Is Seidl's plan optimal for four electrons with a softened Coulomb repulsion?

On a continuous line, the unit cells from x = 0 to 13 have constant densities ρ = A 0.1, B 0.15, C 0.15, D 0.2, E 0.2, F 0.25, G 0.3, H 0.3, J 0.35, K 0.4, L 0.45, M 0.55, P 0.6. Pairs at distance d repel with w = 1/√(d² + 16). V is the least mean repulsion of any plan, a joint distribution of the 4 positions with density ρ.

Bounds on V are rounded outwards (lower ones down, upper ones up), and percentages come from the printed numbers. Numbers after “at least” are rounded down, and those after “within” up, as is the constant κ.

With ∫xρ = 33.15 and ∫x²ρ ≈ 322.73, the mean d² of a pair is at most about (2/3)(322.73 − 1098.92/4) = 32.0, which would need a fixed centre of mass. As w is falling and convex in d², V ≥ 0.866.

The running totals of ρ are 0.1, 0.25, 0.4, 0.6, 0.8, 1.05, 1.35, 1.65, 2, 2.4, 2.85, 3.4, 4. Seidl's plan puts particles where they reach t, t + 1, t + 2 and t + 3, for t uniform in (0, 1), moving linearly through
t | positions | repulsion, at the unrounded positions
0 | 0, 5.8, 9, 11.27 | 0.887
0.05 | 0.5, 6, 9.13, 11.36 | 0.903
0.1 | 1, 6.17, 9.25, 11.45 | 0.919
0.25 | 2, 6.67, 9.63, 11.73 | 0.951
0.35 | 2.67, 7, 9.88, 11.91 | 0.974
0.4 | 3, 7.17, 10, 12 | 0.986
0.6 | 4, 7.83, 10.44, 12.33 | 1.022
0.65 | 4.25, 8, 10.56, 12.42 | 1.031
0.8 | 5, 8.43, 10.89, 12.67 | 1.059
0.85 | 5.2, 8.57, 11, 12.75 | 1.066
1 | 5.8, 9, 11.27, 13 | 1.088
Integrating over t gives V ≤ 0.999267. The plan would be optimal if w were convex in d, but w is concave below d ≈ 2.83. The tangent at d = 5.09 stays under w down to 0, and using it on that stretch makes w convex and gives V ≥ 0.977655. The two differ because neighbours come within 1.73.

A plan on cell centres becomes a continuous one, with the same distances, when all particles slide together across their cells. This one gives V ≤ 1.0003:
probability | cells | d | repulsion, rounded
0.1 | AGLM | 6, 10, 11, 4, 5, 1 | 0.1387 + 0.0928 + 0.0854 + 0.1768 + 0.1562 + 0.2425 = 0.8924
0.15 | BGLM | 5, 9, 10, 4, 5, 1 | 0.1562 + 0.1015 + 0.0928 + 0.1768 + 0.1562 + 0.2425 = 0.9260
0.15 | CHKP | 5, 7, 10, 2, 5, 3 | 0.1562 + 0.1240 + 0.0928 + 0.2236 + 0.1562 + 0.2000 = 0.9528
0.2 | DJKP | 5, 6, 9, 1, 4, 3 | 0.1562 + 0.1387 + 0.1015 + 0.2425 + 0.1768 + 0.2000 = 1.0157
0.1 | EHLP | 3, 6, 8, 3, 5, 2 | 0.2000 + 0.1387 + 0.1118 + 0.2000 + 0.1562 + 0.2236 = 1.0303
0.05 | EJKP | 4, 5, 8, 1, 4, 3 | 0.1768 + 0.1562 + 0.1118 + 0.2425 + 0.1768 + 0.2000 = 1.0641
0.05 | EJLP | 4, 6, 8, 2, 4, 2 | 0.1768 + 0.1387 + 0.1118 + 0.2236 + 0.1768 + 0.2236 = 1.0513
0.05 | FFMM | 0, 6, 6, 6, 6, 0 | 0.2500 + 0.1387 + 0.1387 + 0.1387 + 0.1387 + 0.2500 = 1.0548
0.05 | FGMM | 1, 6, 6, 5, 5, 0 | 0.2425 + 0.1387 + 0.1387 + 0.1562 + 0.1562 + 0.2500 = 1.0823
0.05 | FHMM | 2, 6, 6, 4, 4, 0 | 0.2236 + 0.1387 + 0.1387 + 0.1768 + 0.1768 + 0.2500 = 1.1046
0.05 | FJLP | 3, 5, 7, 2, 4, 2 | 0.2000 + 0.1562 + 0.1240 + 0.2236 + 0.1768 + 0.2236 = 1.1042

For a lower bound, take any plan and round each coordinate up or down at random, independently and without bias, to a mesh of spacing h. That adds a variance of h²/6 on average, so if w″ ≤ κ the repulsion rises by at most κh²/6 for each pair, or κh² in all. Here w″ peaks at d² = 24, and κ = 0.00317 suffices. Whatever the plan, each cell's weight goes equally to its ends, giving node occupations m. So for any potential u on the nodes, the rounded plan costs at least the mesh bound, Σmu + min(repulsion − Σu), minimized over all their configurations. For h = 1, with an optimal u rounded:
x = 0, 1, 2, 3, 4, 5, 6, 7, 8, 9, 10, 11, 12, 13: m = 0.05, 0.125, 0.15, 0.175, 0.2, 0.225, 0.275, 0.3, 0.325, 0.375, 0.425, 0.5, 0.575, 0.3; u = 0, 0.0326, 0.0677, 0.1091, 0.153, 0.204, 0.2512, 0.2745, 0.2983, 0.3106, 0.3023, 0.2837, 0.243, 0.1901
Rounded down, Σmu is 0.94175 and the minimum is 0.05293, with particles at 3, 7, 11 and 11.

Finer meshes, with upper bounds from sliding plans across cells of side h (the best of which stands for V in gap/V), give
h | nodes | mesh bound | κh², rounded up | V ≥ | V ≤ | gap/V | time
1 | 14 | 0.9946 | 0.0032 | 0.9914 | 1.0003 | 0.89% | 0.03 s
1/2 | 27 | 0.99661 | 0.00080 | 0.99581 | 0.99774 | 0.19% | 0.06 s
1/4 | 53 | 0.99700 | 0.00020 | 0.99680 | 0.99732 | 0.052% | 0.3 s
1/8 | 105 | 0.997103 | 0.000050 | 0.997053 | 0.997184 | 0.013% | 3 s

In the finest mesh plan, particles can coincide, and the centre of mass has variance 0.47, against 0.86 in Seidl's. A particle's mean distance to its nearest neighbour, by its cell, is (uncertified)
cell | A | B | C | D | E | F | G | H | J | K | L | M | P
Seidl's plan | 5.49 | 4.92 | 4.42 | 4.00 | 3.64 | 3.28 | 3.00 | 2.72 | 2.43 | 2.14 | 1.88 | 2.03 | 1.84
mesh plan | 5.75 | 5.17 | 4.67 | 4.63 | 3.81 | 1.65 | 3.04 | 3.15 | 1.39 | 1.43 | 1.75 | 0.95 | 2.45

The best of these bounds are 0.997053 ≤ V ≤ 0.997184, so Seidl's plan is too high by at least 0.20%. Changing the range in w = 1/√(d² + s), and taking the better of the mesh h = 1/8 and the bounds from Seidl's plan:
s | V ≥ | V ≤ | Seidl's plan | which is
1 | 1.5149 | 1.5150 | 1.5150 | optimal, as the tangent at d = 1.28 leaves w unchanged at all its distances
6.25 | 1.2329132 | 1.2332651 | 1.2333435 | too high by at least 0.0063%
42.25 | 0.73723 | 0.73729 | 0.74139 | too high by at least 0.55%
144 | 0.457333 | 0.457347 | 0.459224 | too high by at least 0.41%